Do the charges −1, −1.1 and 1.2 bind at masses 1, 2/3 and 1?

In the 3D continuum (ħ = 1), three particles with masses 1, 2/3 and 1 and charges −1, −1.1 and 1.2 have
H = p₁²/2 + 3p₂²/4 + p₃²/2 + 1.1/r₁₂ − 1.2/r₁₃ − 1.32/r₂₃.
E is the bottom of the spectrum at zero total momentum, with no exchange symmetry imposed.

Final and intermediate bounds are rounded outwards (lower ones down, upper ones up), with their coefficients rounded in the safe direction. Percentages come from the printed numbers.

1. The threshold. The atom 13 has reduced mass 1/2 and energy −0.36 and the atom 23 has reduced mass 0.4 and energy −0.34848, so binding means E < −0.36. Far away, particle 2 feels −0.22/r, which guarantees some binding but not how much.

2. One exponential. Any state's mean energy bounds E from above. Put r₁₂ = x + y, r₁₃ = x + z, r₂₃ = y + z, with volume r₁₂r₁₃r₂₃ dx dy dz. For the weight exp(−αx − βy − γz), let Π = αβγ. In units of 1/Π³, the overlap (the integral of 1) is 2(α + β + γ)(αβ + αγ + βγ) − 4Π, and the integral of 1/r₁₂ is 2α²β² + (α + β + γ)Π. By parts, ψ = e^(−F) has ⟨p²⟩ = ⟨∇²F⟩/2. Between two exponentials with exponents a, b and a′, b′ at a particle, its p² gives (a + b)(a′ + b′) − (ab′ + a′b)(1 − cos θ), with θ the angle there, and the integral of 1 − cos θ₁ is 4α²(β + γ). Take ψ = exp(r₁₂/2 − 13r₁₃/2 − 4r₂₃).
ψ² has (α, β, γ) = (12, 7, 21), Π = 1764 and overlap 2·40·483 − 4·1764 = 31584. 1/r₁₂ gives 2·84² + 70560 = 84672, 1/r₁₃ gives 2·252² + 70560 = 197568 and 1/r₂₃ gives 2·147² + 70560 = 113778.
Then p₁² gives −(1/2)·84672 + (13/2)·197568 = 1241856, p₂² gives −(1/2)·84672 + 4·113778 = 412776 and p₃² gives (13/2)·197568 + 4·113778 = 1739304. The kinetic energy is (1/2)·1241856 + (3/4)·412776 + (1/2)·1739304 = 1800162 and the net attraction is −1.1·84672 + 1.2·197568 + 1.32·113778 = 294129.36.
Multiplying the exponents by λ gives ⟨H⟩ ≤ 56.9961λ² − 9.31260λ. At λ ≈ 0.08170, E ≤ −9.31260²/(4·56.9961) ≤ −0.38039. That is 5.7% below −0.36.

3. Two exponentials. Take ψ = φ + 0.9χ, with φ = exp(−3r₁₃ − 6r₂₃) and χ = exp(−7r₁₃ − 2r₂₃).
φ² has (α, β, γ) = (6, 12, 18), Π = 1296 and overlap 2·36·396 − 4·1296 = 23328. 1/r₁₂ gives 2·72² + 46656 = 57024, 1/r₁₃ gives 2·108² + 46656 = 69984 and 1/r₂₃ gives 2·216² + 46656 = 139968.
Then p₁² gives 3·69984 = 209952, p₂² gives 6·139968 = 839808 and p₃² gives 3·69984 + 6·139968 = 1049760. The kinetic energy is (1/2)·209952 + (3/4)·839808 + (1/2)·1049760 = 1259712 and the net attraction is −1.1·57024 + 1.2·69984 + 1.32·139968 = 206012.16.
φχ has (α, β, γ) = (10, 8, 18), Π = 1440 and overlap 2·36·404 − 4·1440 = 23328. 1/r₁₂ gives 2·80² + 51840 = 64640, 1/r₁₃ gives 2·180² + 51840 = 116640 and 1/r₂₃ gives 2·144² + 51840 = 93312. The three 1 − cos θ give 10400, 7168 and 23328.
Then p₁² gives 21·23328 = 489888, p₂² gives 12·23328 = 279936 and p₃² gives 81·23328 − 48·23328 = 769824. The kinetic energy is (1/2)·489888 + (3/4)·279936 + (1/2)·769824 = 839808 and the net attraction is −1.1·64640 + 1.2·116640 + 1.32·93312 = 192035.84.
χ² has (α, β, γ) = (14, 4, 18), Π = 1008 and overlap 2·36·380 − 4·1008 = 23328. 1/r₁₂ gives 2·56² + 36288 = 42560, 1/r₁₃ gives 2·252² + 36288 = 163296 and 1/r₂₃ gives 2·72² + 36288 = 46656.
Then p₁² gives 7·163296 = 1143072, p₂² gives 2·46656 = 93312 and p₃² gives 7·163296 + 2·46656 = 1236384. The kinetic energy is (1/2)·1143072 + (3/4)·93312 + (1/2)·1236384 = 1259712 and the net attraction is −1.1·42560 + 1.2·163296 + 1.32·46656 = 210725.12.
Relative to φ², the other two have the weights 1.8·(9/10)³ = 1.3122 and 0.81·(9/7)³ ≈ 1.7215452. The sums are about 94099.21 for the norm, 4530359 for the kinetic energy and 820774.4 for the attraction.
Multiplying the exponents by λ gives ⟨H⟩ ≤ 48.1445λ² − 8.72243λ. At λ ≈ 0.09059, E ≤ −8.72243²/(4·48.1445) ≤ −0.39506.

Result: E ≤ −0.39506. The system is bound by at least 0.39506 − 0.36 = 0.03506, or about 9.7% of the atom's binding energy. A large basis gives −0.40253 (uncertified), so the proof finds about 82% of the binding.
Step 3's state has ⟨1/r₁₂⟩ ≤ 0.208, ⟨1/r₁₃⟩ ≈ 0.485 and ⟨1/r₂₃⟩ ≈ 0.330. So it stays below −0.36 while the coefficient of 1/r₁₂ is under 1.1 + 0.03506/0.208 ≥ 1.26.

Second case. Three particles with masses 1, 2/3 and 1 and charges −1, −1.2 and 1.2 have
H = p₁²/2 + 3p₂²/4 + p₃²/2 + 1.2/r₁₂ − 1.2/r₁₃ − 1.44/r₂₃.

1. The threshold. The atom 13 has reduced mass 1/2 and energy −0.36 and the atom 23 has reduced mass 0.4 and energy −0.41472, so binding means E < −0.41472.

2. One exponential. Take ψ = exp(−r₁₃/2 − 6r₂₃).
ψ² has (α, β, γ) = (1, 12, 13), Π = 156 and overlap 2·26·181 − 4·156 = 8788. 1/r₁₂ gives 2·12² + 4056 = 4344, 1/r₁₃ gives 2·13² + 4056 = 4394 and 1/r₂₃ gives 2·156² + 4056 = 52728.
Then p₁² gives (1/2)·4394 = 2197, p₂² gives 6·52728 = 316368 and p₃² gives (1/2)·4394 + 6·52728 = 318565. The kinetic energy is (1/2)·2197 + (3/4)·316368 + (1/2)·318565 = 397657 and the net attraction is −1.2·4344 + 1.2·4394 + 1.44·52728 = 75988.32.
Multiplying the exponents by λ gives ⟨H⟩ ≤ 45.25λ² − 8.64682λ. At λ ≈ 0.09554, E ≤ −8.64682²/(4·45.25) ≤ −0.41308. That is 0.40% above −0.41472.

3. Two exponentials. Take ψ = φ + 2χ/3, with φ = exp(−8r₁₃ − 3r₂₃) and χ = exp(−2r₁₃ − 7r₂₃).
φ² has (α, β, γ) = (16, 6, 22), Π = 2112 and overlap 2·44·580 − 4·2112 = 42592. 1/r₁₂ gives 2·96² + 92928 = 111360, 1/r₁₃ gives 2·352² + 92928 = 340736 and 1/r₂₃ gives 2·132² + 92928 = 127776.
Then p₁² gives 8·340736 = 2725888, p₂² gives 3·127776 = 383328 and p₃² gives 8·340736 + 3·127776 = 3109216. The kinetic energy is (1/2)·2725888 + (3/4)·383328 + (1/2)·3109216 = 3205048 and the net attraction is −1.2·111360 + 1.2·340736 + 1.44·127776 = 459248.64.
φχ has (α, β, γ) = (10, 10, 20), Π = 2000 and overlap 2·40·500 − 4·2000 = 32000. 1/r₁₂ gives 2·100² + 80000 = 100000, 1/r₁₃ gives 2·200² + 80000 = 160000 and 1/r₂₃ gives 2·200² + 80000 = 160000. The three 1 − cos θ give 12000, 12000 and 32000.
Then p₁² gives 16·32000 = 512000, p₂² gives 21·32000 = 672000 and p₃² gives 99·32000 − 62·32000 = 1184000. The kinetic energy is (1/2)·512000 + (3/4)·672000 + (1/2)·1184000 = 1352000 and the net attraction is −1.2·100000 + 1.2·160000 + 1.44·160000 = 302400.
χ² has (α, β, γ) = (4, 14, 18), Π = 1008 and overlap 2·36·380 − 4·1008 = 23328. 1/r₁₂ gives 2·56² + 36288 = 42560, 1/r₁₃ gives 2·72² + 36288 = 46656 and 1/r₂₃ gives 2·252² + 36288 = 163296.
Then p₁² gives 2·46656 = 93312, p₂² gives 7·163296 = 1143072 and p₃² gives 2·46656 + 7·163296 = 1236384. The kinetic energy is (1/2)·93312 + (3/4)·1143072 + (1/2)·1236384 = 1522152 and the net attraction is −1.2·42560 + 1.2·46656 + 1.44·163296 = 240061.44.
Relative to φ², the other two have the weights (4/3)·(132/125)³ ≈ 1.570111 and (4/9)·(44/21)³ ≈ 4.088063. The sums are about 188202 for the norm, 11550500 for the kinetic energy and 1915440 for the attraction.
Multiplying the exponents by λ gives ⟨H⟩ ≤ 61.3729λ² − 10.1775λ. At λ ≈ 0.08292, E ≤ −10.1775²/(4·61.3729) ≤ −0.42193.

Result: E ≤ −0.42193. The system is bound by at least 0.42193 − 0.41472 = 0.00721, or about 1.7% of the atom's binding energy, which step 2's state missed. A large basis gives −0.42939 (uncertified), so the proof finds about 49% of the binding.
Step 3's state has ⟨1/r₁₂⟩ ≤ 0.195, ⟨1/r₁₃⟩ ≈ 0.345 and ⟨1/r₂₃⟩ ≈ 0.461. So it stays below −0.41472 while the coefficient of 1/r₁₂ is under 1.2 + 0.00721/0.195 ≥ 1.236.